Relaxation rate of a facilitated spin chain with a softened constraint

In equilibrium the sites of an infinite chain independently hold 0 or 1, with probabilities 1/3 and 2/3. Site i is redrawn at rate 1 if at least one of the sets {i − 1, i + 3}, {i + 1, i + 3}, {i + 2, i + 3} and {i − 1, i + 1, i + 2} holds only 1's, and at rate 1/10 otherwise. Bound the generator's gap Δ.

All bounds are rounded outwards (lower ones down, upper ones up). The percentage width comes from the printed bounds, as does the percentage after “at least”, which is rounded down.

Minus the generator is H = Σhᵢ, where hᵢ = g(1 − average over site i), and the rate g depends on the context, which is written with a dot for that site. Comparison with independent sites gives Δ ≥ 1/10.

On 2 free sites (in parentheses) between fixed ones, the nonzero blocks of H are
0(00,01,10,11)000 (and 2 more with this spectrum): [[4,−2,−2,0], [−1,3,0,−2], [−1,0,3,−2], [0,−1,−1,2]]/30, eigenvalues 0, 1/10 (×2), 1/5
0(00,01,10,11)001 (and 3 more with this spectrum): [[4,−2,−2,0], [−1,3,0,−2], [−1,0,21,−20], [0,−1,−10,11]]/30, characteristic polynomial x(10x − 1)(100x² − 120x + 17), eigenvalues 0, 1/10, (6 − √19)/10, (6 + √19)/10
0(00,01,10,11)011 (and 3 more with this spectrum): [[22,−20,−2,0], [−10,30,0,−20], [−1,0,21,−20], [0,−10,−10,20]]/30, eigenvalues 0, 1/2, 1, 8/5
0(00,01,10,11)101 (and 1 more with this spectrum): [[22,−20,−2,0], [−10,12,0,−2], [−1,0,21,−20], [0,−1,−10,11]]/30, eigenvalues 0, 1/10, 1, 11/10
0(00,01,10,11)111 (and 2 more with this spectrum): [[4,−2,−2,0], [−1,3,0,−2], [−1,0,3,−2], [0,−1,−1,2]]/3, eigenvalues 0, 1 (×2), 2

On 3 free sites, the slowest blocks of H are
0(000,001,010,011,100,101,110,111)000: [[6,−2,−2,0,−2,0,0,0], [−1,5,0,−2,0,−2,0,0], [−1,0,5,−2,0,0,−2,0], [0,−1,−1,4,0,0,0,−2], [−1,0,0,0,5,−2,−2,0], [0,−1,0,0,−1,4,0,−2], [0,0,−1,0,−1,0,4,−2], [0,0,0,−1,0,−1,−1,3]]/30, eigenvalues 0, 1/10 (×3), 1/5 (×3), 3/10
0(000,001,010,011,100,101,110,111)001: [[6,−2,−2,0,−2,0,0,0], [−1,5,0,−2,0,−2,0,0], [−1,0,23,−20,0,0,−2,0], [0,−1,−10,13,0,0,0,−2], [−1,0,0,0,5,−2,−2,0], [0,−1,0,0,−1,4,0,−2], [0,0,−1,0,−1,0,22,−20], [0,0,0,−1,0,−1,−10,12]]/30, characteristic polynomial x(10x − 1)²(5x − 1)(100x² − 120x + 17)(10x² − 14x + 3), eigenvalues 0, 1/10 (×2), (6 − √19)/10, 1/5, (7 − √19)/10, …

Upper bounds. A test function Σₓe^(ikx)uₓ gives Δ ≤ f/S, its Dirichlet form over its variance, per site. Below, [w] is 1 where the string w occurs and 0 elsewhere. For u = [0000] at k = 0, f sums probability × rate × |change|² over one direction of each move that contributes: 000(1→0)000 2/2187 × 1/30 × 16; 000(1→0)001 4/2187 × 1/30 × 9; 000(1→0)010 4/2187 × 1/30 × 4; 000(1→0)011 8/2187 × 1/3 × 4; 000(1→0)100 4/2187 × 1/30 × 1; 000(1→0)101 8/2187 × 1/3 × 1; 000(1→0)110 8/2187 × 1/30 × 1; 000(1→0)111 16/2187 × 1/3 × 1; 100(1→0)000 4/2187 × 1/30 × 9; 100(1→0)001 8/2187 × 1/30 × 4; 100(1→0)010 8/2187 × 1/30 × 1; 100(1→0)011 16/2187 × 1/3 × 1; 10(1→0)000 4/729 × 1/30 × 4; 10(1→0)001 8/729 × 1/30 × 1; 1(1→0)000 4/243 × 1/30 × 1. S is the Fourier sum of the covariances at all distances, and both come from unrounded values. The best few distinct bounds from each length of string, with k the best multiple of π/2 or π/3 for each u:
u | mean | covariance at distance 0, 1, … | k | S | f | Δ ≤
[0] | 1/3 | 2/9 | 0 | 2/9 | 23/135 | 23/30
[00] | 1/9 | 8/81, 2/81 | 0 | 4/27 | 16/135 | 4/5
[01] | 2/9 | 14/81, −4/81 | π | 22/81 | 97/405 | 97/110
[000] | 1/27 | 26/729, 8/729, 2/729 | 0 | 46/729 | 37/729 | 37/46
[101] | 4/27 | 92/729, −16/729, 8/729 | π | 140/729 | 124/729 | 31/35
[0000] | 1/81 | 80/6561, 26/6561, 8/6561, 2/6561 | 0 | 152/6561 | 100/6561 | 25/38
[00000] | 1/243 | 242/59049, 80/59049, 26/59049, 8/59049, … | 0 | 158/19683 | 0.005626 | 0.701
[000000] | 1/729 | 0.00137, 0.000455, 80/531441, 26/531441, … | 0 | 0.00272 | 0.00206 | 0.758
Optimizing u on 2, 3, 7, 9 sites (2, 4, 64, 256 parameters, 0.5 s) gives Δ ≤ 0.715, 0.685, 0.450, 0.443 at k = 0.

Lower bounds. Let εₘ be the least nonzero level of m consecutive terms with the worst fixed boundary. Terms more than 3 apart commute, so their products are ≥ 0, and ‖h‖ ≤ 1. Squaring the block and adding its translates, as Knabe did, then gives Δ ≥ (mεₘ − 3²)/(m − 3), which no length below makes positive. More flexibly, a semidefinite program makes Σᵢⱼhᵢhⱼ/(m − |i − j|) − γΣhᵢ/m + Y⊗1 − 1⊗Y ≥ 0 on the block, where Y acts on the excited states of m − 1 terms, within each class of strings that they connect. Over all translates Y cancels and only distant products are missing, so H² ≥ γH and Δ ≥ γ.
m | largest matrix | εₘ ≥ | that boundary | unknowns in Y | γ | seconds
4 | 16 | 1/10 | 0…000 | 448 | 0.228 | 0.2
5 | 32 | 1/10 | 0…000 | 1920 | 0.302 | 2
6 | 64 | 1/10 | 0…000 | 7936 | 0.357 | 82
7 | 128 | 0.099999 | 0…000 | – | not run | 0.2
8 | 256 | 0.099999 | 0…000 | – | not run | 0.8

What mattered at m = 5. Each version of that inequality is limited by a worst block state (uncertified), whose products at distance 0, 1, … add up to about the best γ, in units of its energy. With Y = 0 it has 67, 2, 2, 29, <1% of its energy on successive terms, whereas Y forces equal shares.
version | % of its energy in the leading contexts | products by distance | γ
Y = 0 | 0·111: 29, 0·011: 18, 1·111: 14, 0·101: 14, the rest: 25 | 0.845, −0.012, −0.076, −0.833, 0.002 | none
no products beyond distance 3 | 0·000: 12, 0·100: 12, 0·011: 11, 1·000: 9, the rest: 56 | 0.495, −0.079, 0.009, −0.176 | 0.249
full | 0·100: 20, 0·000: 18, 1·000: 13, 1·010: 9, the rest: 40 | 0.290, −0.067, 0.033, 0.016, 0.030 | 0.302

So 0.357 ≤ Δ ≤ 0.443, a width of 19% of the upper bound. The level ε₈ ≤ 0.100001, with ≈0, ≈0, ≈0, ≈0, ≈0, ≈0, 40, 60% of its energy on successive terms (averaged over its degenerate states), lies at least 71% below Δ: the ends put it inside the bulk gap.